Proving Temple's hypothesis for ¹A′, ³A′ and ³A″ in He₃⁴⁺ (triangle with sides R and 3R/2 at 120°, R = 1.25 bohr)

Two electrons move in the continuum around fixed nuclei: He(1) is a distance R from He(2) and He(3) is 3R/2 from it, at an angle of 120°, where R = 1.25. In atomic units Ĥ = h₁ + h₂ + 1/r₁₂, with h = −∇²/2 − 2/r_He(1) − 2/r_He(2) − 2/r_He(3). Energies omit the nuclear repulsion, 4/1.25 + 4/1.875 + 4/2.724 ≈ 6.802. The point group is Cs, with He(1) at (1.27, 0, 0), He(2) at (0.14, −0.53, 0) and He(3) at (−1.40, 0.53, 0). In each of the sectors ¹A′ (totally symmetric), ³A′ and ³A″ (transforming like z), the levels are E₀ ≤ E₁ ≤ …, with each multiplet counted once. How much repulsion must a bound on E₁ keep for Temple's inequality to bound E₀?

Bounds are rounded outwards (lower ones and ρ down, upper ones up). Gaps and widths come from the printed numbers, and the gaps are rounded up.

For a normalized ψ of K symmetrized correlated Gaussians, λ = ⟨Ĥ⟩ is an upper bound and r = (Ĥ − λ)ψ is the residual. If λ < ρ ≤ E₁, then (Ĥ − E₀)(Ĥ − ρ) ≥ 0, which gives Temple's E₀ ≥ λ − ‖r‖²/(ρ − λ). Even with half its kinetic energy, h is certified to stay above −7.3. So with T the electrons' kinetic energy and any s > 0, Ĥ + c ≥ (T + s)/2 for c = 14.6 + s/2. Dividing the product by Ĥ + c discounts the residual's short wavelengths, and gives the weighted bound E₀ ≥ λ − μ(ρ + c)/(ρ − λ) for a certified μ ≥ 2⟨r|(T + s)⁻¹|r⟩. Both norms are rounded up far enough to cover the rounding of λ.

The states of h below −1.47 are counted by the eigenvalues above 1 of its Birman–Schwinger kernel. Expanding that in 1518 Sturmians, with a bound on the rest, shows that eigenvalue number 13 is at most 0.975, so there are only 12: 9×a′ + 3×a″. Gaussian orbitals |i⟩ approximate those, and 9×a′ + 4×a″ more, marked °, allow for correlation. Bounds on their residuals prove h ≥ Σ eᵢ|i⟩⟨i| − 1.47(1 − P), where P projects on all 25. These are the main ones used below, with their radius about the centre of charge, their mean inverse distance from each kind of centre (which shows where they sit) and their e:

orbital | √⟨r²⟩ | ⟨1/r_He(1)⟩ | ⟨1/r_He(2)⟩ | ⟨1/r_He(3)⟩ | e
1a′ | 1.06 | 1.29 | 1.69 | 0.51 | −4.916
2a′ | 1.51 | 0.91 | 0.72 | 1.45 | −3.900
3a′ | 1.46 | 1.16 | 1.22 | 0.98 | −3.532
1a″ | 1.65 | 0.65 | 0.76 | 0.49 | −2.497
5a′ | 2.2 | 0.52 | 0.69 | 0.54 | −2.039
2a″ | 2.2 | 0.51 | 0.51 | 0.58 | −1.835
7a′ | 2.8 | 0.42 | 0.43 | 0.55 | −1.669
8a′ | 2.5 | 0.53 | 0.56 | 0.39 | −1.609
3a″ | 2.4 | 0.46 | 0.51 | 0.40 | −1.573
9a′ | 2.8 | 0.47 | 0.51 | 0.39 | −1.528
16a′° | 2.6 | 0.53 | 0.56 | 1.04 | −0.615
17a′° | 2.3 | 0.95 | 1.44 | 0.48 | −0.415

Without repulsion a configuration has its bare energy, the sum of its e. A state with an electron outside P is only known to lie above −4.916 − 1.47 = −6.386, a ceiling on every bound from these orbitals. Bazley's projection restores part of the repulsion: by Cauchy–Schwarz, 1/r₁₂ is at least the operator that is (Q r₁₂ Q)⁻¹ on a set Q of configurations and 0 elsewhere, so that replacement lowers every level. A bound is set either by an eigenvalue of the matrix inside Q or by something left outside. Q starts from the lowest two configurations. Each later step adds the lowest one outside if that holds the bound down, and otherwise the one that gains most at that step. The first few give a certificate: with their bare energies D on a diagonal and a rounded matrix M ≥ Q r₁₂ Q, completing squares in D + M⁻¹ − x leaves as many negative ones as there are eigenvalues below x. That is done with the exact M⁻¹ and shown rounded, without terms under 0.0005, and rounding M and x can leave it a little below the table's row for the same configurations. The conclusions use each table's last row, and not these short certificates. Each table also shows how far below λ the two bounds on E₀ fall with that ρ, rounded up.

¹A′ has 18·19/2 (a′⊗a′) + 7·8/2 (a″⊗a″) = 199 configurations. With K = 256 (42 s), λ = −8.786715, ‖r‖² = 0.189, s = 2, c = 15.6 and μ = 2.17×10⁻⁵.

added to Q | its bare energy | ρ set by | ρ | ρ − λ | Temple gap | weighted gap
nothing |  | 1a′ 2a′ | −8.816 | −0.029285 | no bound | no bound
(1a′)² | −4.916 − 4.916 = −9.832 | 1a′ 2a′ | −8.816 | −0.029285 | no bound | no bound
1a′ 2a′ | −4.916 − 3.900 = −8.816 | 1a′ 3a′ | −8.448 | 0.338715 | 0.558 | 0.000459
1a′ 3a′ | −4.916 − 3.532 = −8.448 | Q's matrix | −8.232 | 0.554715 | 0.341 | 0.000289
1a′ 7a′ | −4.916 − 1.669 = −6.585 | Q's matrix | −8.225 | 0.561715 | 0.337 | 0.000285
1a′ 16a′° | −4.916 − 0.615 = −5.531 | Q's matrix | −8.218 | 0.568715 | 0.333 | 0.000282
(2a′)² | −3.900 − 3.900 = −7.800 | Q's matrix | −8.214 | 0.572715 | 0.331 | 0.000280
all 199 |  | Q's matrix | −8.174 | 0.612715 | 0.309 | 0.000264

In this order it takes two configurations to lift ρ above λ. For the first three, with x = −8.233:

rows of M | rows of M⁻¹, to four decimals | diagonal of D + M⁻¹ − x
1.145  −0.132  0.203 | 0.8976  0.0360  −0.1135 | −0.7014
−0.132  1.681  −0.511 | 0.0360  0.6680  0.2313 | 0.0850
0.203  −0.511  1.444 | −0.1135  0.2313  0.7903 | 0.5753

The quadratic form is about −0.701(v₁ − 0.051v₂ + 0.162v₃)² + 0.594(v₃ + 0.380v₂)² + 0.0012v₂². Outside Q nothing is below (2a′)² at −7.800, so E₁ ≥ −8.233, against the table's −8.232.

³A′ has 18·17/2 (a′⊗a′) + 7·6/2 (a″⊗a″) = 174 configurations. With K = 256 (39 s), λ = −8.282117, ‖r‖² = 0.237, s = 2, c = 15.6 and μ = 1.87×10⁻⁵.

added to Q | its bare energy | ρ set by | ρ | ρ − λ | Temple gap | weighted gap
nothing |  | 1a′ 3a′ | −8.448 | −0.165883 | no bound | no bound
1a′ 2a′ | −4.916 − 3.900 = −8.816 | Q's matrix | −8.326 | −0.043883 | no bound | no bound
1a′ 3a′ | −4.916 − 3.532 = −8.448 | Q's matrix | −7.854 | 0.428117 | 0.554 | 0.000339
3a′ 5a′ | −3.532 − 2.039 = −5.571 | Q's matrix | −7.849 | 0.433117 | 0.548 | 0.000335
1a′ 17a′° | −4.916 − 0.415 = −5.331 | Q's matrix | −7.845 | 0.437117 | 0.543 | 0.000332
1a′ 9a′ | −4.916 − 1.528 = −6.444 | Q's matrix | −7.839 | 0.443117 | 0.535 | 0.000328
1a′ 8a′ | −4.916 − 1.609 = −6.525 | Q's matrix | −7.835 | 0.447117 | 0.531 | 0.000325
all 174 |  | Q's matrix | −7.802 | 0.480117 | 0.494 | 0.000304

In this order it takes two configurations to lift ρ above λ. For the first three, with x = −7.85:

rows of M | rows of M⁻¹, to four decimals | diagonal of D + M⁻¹ − x
2.039  −0.289  −0.093 | 0.5036  0.0849  0.0250 | −0.4624
−0.289  1.768  −0.181 | 0.0849  0.5842  0.0457 | −0.0138
−0.093  −0.181  2.488 | 0.0250  0.0457  0.4062 | 2.6852

The quadratic form is about 2.685(v₃ + 0.009v₁ + 0.017v₂)² − 0.463(v₁ − 0.183v₂)² + 0.0008v₂². Outside Q nothing is below 2a′ 3a′ at −7.432, so E₁ ≥ −7.85, against the table's −7.849.

³A″ has 18·7 (a′⊗a″) = 126 configurations. With K = 256 (58 s), λ = −6.80820, ‖r‖² = 0.110, s = 5, c = 17.1 and μ = 5.43×10⁻⁵.

added to Q | its bare energy | ρ set by | ρ | ρ − λ | Temple gap | weighted gap
nothing |  | 1a′ 2a″ | −6.751 | 0.05720 | 1.93 | 0.00983
1a′ 1a″ | −4.916 − 2.497 = −7.413 | 1a′ 2a″ | −6.751 | 0.05720 | 1.93 | 0.00983
1a′ 2a″ | −4.916 − 1.835 = −6.751 | 1a′ 3a″ | −6.489 | 0.31920 | 0.345 | 0.00181
1a′ 3a″ | −4.916 − 1.573 = −6.489 | 2a′ 1a″ | −6.397 | 0.41120 | 0.268 | 0.00142
2a′ 1a″ | −3.900 − 2.497 = −6.397 | ceiling | −6.386 | 0.42220 | 0.261 | 0.00138

Dropping the repulsion already gives ρ > λ. For the first three, with x = −6.323:

rows of M | rows of M⁻¹, to four decimals | diagonal of D + M⁻¹ − x
1.837  −0.201  −0.101 | 0.5505  0.0459  0.0211 | −0.5395
−0.201  2.376  0.076 | 0.0459  0.4251  −0.0112 | −0.0029
−0.101  0.076  2.473 | 0.0211  −0.0112  0.4056 | 0.2396

The quadratic form is about −0.539(v₁ − 0.085v₂ − 0.039v₃)² + 0.240(v₃ − 0.039v₂)² + 0.0007v₂². Outside Q nothing is below 2a′ 1a″ at −6.397, so E₁ ≥ −6.397.

Below, E₀ is enclosed by λ and the smallest gap. Separate Ritz calculations bound E₁ from above. The width of E₀'s enclosure is given relative to the ionization energy (the ion's ground energy, from a separate trial function, less this level's upper bound: −4.912 + 8.786 = 3.874 for ¹A′, −4.912 + 8.282 = 3.370 for ³A′, −4.912 + 6.808 = 1.896 for ³A″).

sector | leading configurations of E₀ → E₁ (uncertified) | E₀ | width | E₁ | E₁ − E₀
¹A′ | (1a′)² (93%) → 1a′ 2a′ (81%) | [−8.786979, −8.786715] | 0.0068% | [−8.174, −8.148] | [0.612, 0.639]
³A′ | 1a′ 2a′ (95%) → 1a′ 3a′ (95%) | [−8.282421, −8.282117] | 0.0090% | [−7.802, −7.781] | [0.480, 0.502]
³A″ | 1a′ 1a″ (97%) → not identified | [−6.80958, −6.80820] | 0.073% | [−6.386, −6.267] | [0.422, 0.543]

The second Ritz value of ψ's Gaussians, −7.778 in ³A′, is above E₁ and would be a false ρ. The lowest triplet is ³A′, as the same methods give ³A″ ≥ −6.80958.